The magnetization curve of the spin-(½, 1) Ising–Heisenberg bond-alternating chain with single-ion anisotropy

Each cell n ∈ ℤ has spins aₙ and bₙ of lengths ½ and 1 (ħ = 1), and

H = H₀ − h Sᶻ_total, with H₀ = Σₙ [aₙ·bₙ + 2 bᶻₙaᶻₙ₊₁ − (bᶻₙ)²].

Bound M, the ground state's Sᶻ per cell, for h ≥ 0.

Bounds on energies, M and h are rounded outwards (lower ones down, upper ones up). Widths come from the printed bounds.

Let e(h) be the ground-state energy per cell. At h = 2.75, the translates of

K = 0.15 a₁·b₁ + 0.85 a₂·b₂ + 1.05 bᶻ₁aᶻ₂ + 0.95 bᶻ₂aᶻ₃ + 0.65 (bᶻ₁)² − 1.65 (bᶻ₂)² − 0.15 aᶻ₁ − 1.65 aᶻ₂ − 0.95 aᶻ₃ − 0.95 bᶻ₁ − 1.8 bᶻ₂

add up to H. The lowest sectors of K begin at −3.984 for total Sᶻ = ½ (18 states), −4.0145 for 3/2 (12), −3.999 for 5/2 (5) and −3.625 for 7/2 (1). So e(2.75) ≥ −4.015.

Below, L ≤ e comes in the same way from clusters of up to nine spins, with optimized weights. These are separate certificates, which are not printed, and L(2.75) = −3.9849 improves on the bound from K. A matrix-product state with ⟨H₀⟩ ≤ ε and magnetization m (both rounded safely) gives e ≤ U = ε − hm, rounded up. Reversing all spins shows that M ≥ 0 for h > 0. A ground state at h is a trial state at h′, so (h′ − h)M ≤ U(h) − L(h′), and the best h′ on each side gives the last column. A cluster certificate proves M = 1.5 for h > 3.187.

h | ε | m | U | L | proved M
0 | −2.60989 | 0.5 | −2.60989 | −2.6099 | within ±0.51
0.25 | −2.60989 | 0.5 | −2.73489 | −2.7349 | 0.49996 to 0.50001
0.5 | −2.60989 | 0.5 | −2.85989 | −2.8599 | 0.49998 to 0.50001
0.75 | −2.60989 | 0.5 | −2.98489 | −2.9849 | 0.49998 to 0.50001
1 | −2.60989 | 0.5 | −3.10989 | −3.1099 | 0.49999 to 0.50001
1.25 | −2.60989 | 0.5 | −3.23489 | −3.2349 | 0.49999 to 0.50001
1.5 | −2.60989 | 0.5 | −3.35989 | −3.3599 | 0.49999 to 0.50001
1.75 | −2.60989 | 0.5 | −3.48489 | −3.4849 | 0.49999 to 0.50001
2 | −2.60989 | 0.5 | −3.60989 | −3.6099 | 0.49999 to 0.50002
2.25 | −2.60989 | 0.5 | −3.73489 | −3.7349 | 0.49999 to 0.50002
2.5 | −2.60989 | 0.5 | −3.85989 | −3.8599 | 0.49999 to 0.50004
2.75 | −2.60989 | 0.5 | −3.98489 | −3.9849 | 0.49999 to 0.50008
3 | −2.60989 | 0.5 | −4.10989 | −4.10991 | 0.49 to 1.07
3.25 | 0.5 | 1.5 | −4.375 | −4.375 | 1.5

The trial energy −2.60989 − 0.5h exceeds L(0) by at most 0.00001 and L(2.75) by at most 0.00001, so 0.5 − 0.00001/h ≤ M ≤ 0.5 + 0.00001/(2.75 − h) in between. For 0.75 ≤ h ≤ 2.25, this keeps M within 0.49998 to 0.50002, where 1/2 is 1/3 of saturation. The trial state at h = 0 has, averaged over n, ⟨aᶻₙ⟩ = −0.476, ⟨bᶻₙ⟩ = 0.976, ⟨aₙ·bₙ⟩ = −0.705, ⟨bᶻₙaᶻₙ₊₁⟩ = −0.465 and ⟨(bᶻₙ)²⟩ = 0.976.

At h = 1.5, the rows 0.25 and 2.75 give (−2.7349 + 3.35989)/1.25 ≤ M ≤ (−3.35989 + 3.9849)/1.25. That interval depends on the cluster (a run of sites in the order a₁, b₁, a₂, …) as follows. The row a₁…a₃ beats the −4.015 of K on the same cluster, because K has simple weights in place of the optimal ones.

best of up to three clusters of each length, by the sum of both L | L(0.25) | L(2.75) | M(1.5) | width, as a part of saturation | time
a₁b₁a₂ | −2.746 | −3.9854 | 0.4911 to 0.5005 | 0.63% | 0.04 s
a₁…b₂ | −2.7354 | −3.9854 | 0.49959 to 0.50041 | 0.055% | 0.06 s
a₁…a₃ | −2.73491 | −3.98493 | 0.49998 to 0.50004 | 0.0040% | 0.1 s
b₁…a₄ | −2.73491 | −3.98491 | 0.49998 to 0.50002 | 0.0027% | 0.1 s
a₁…a₄ | −2.7349 | −3.9849 | 0.49999 to 0.50001 | 0.0013% | 0.5 s

The rounded table can't prove an exactly flat plateau, but it limits how wide one can be. A state of magnetization M has ⟨H₀⟩ ≥ L + hM for every row of the first table. To be a ground state it must lie at or below every trial energy, which is possible only between the fields listed here for chosen values of M, and in any case not beyond the saturation bound 3.187.

M | ⟨H₀⟩ ≥ | lowest h | highest h
0 | −2.6099 | 0 | (−2.60989 + 2.6099)/0.5 ≤ 0.01
1/2 | −2.6099 | 0 | (0.5 + 2.6099)/(1.5 − 0.5) ≤ 3.11
1 | −1.10991 | (−1.10991 + 2.60989)/(1 − 0.5) ≥ 2.99 | (0.5 + 1.10991)/(1.5 − 1) ≤ 3.22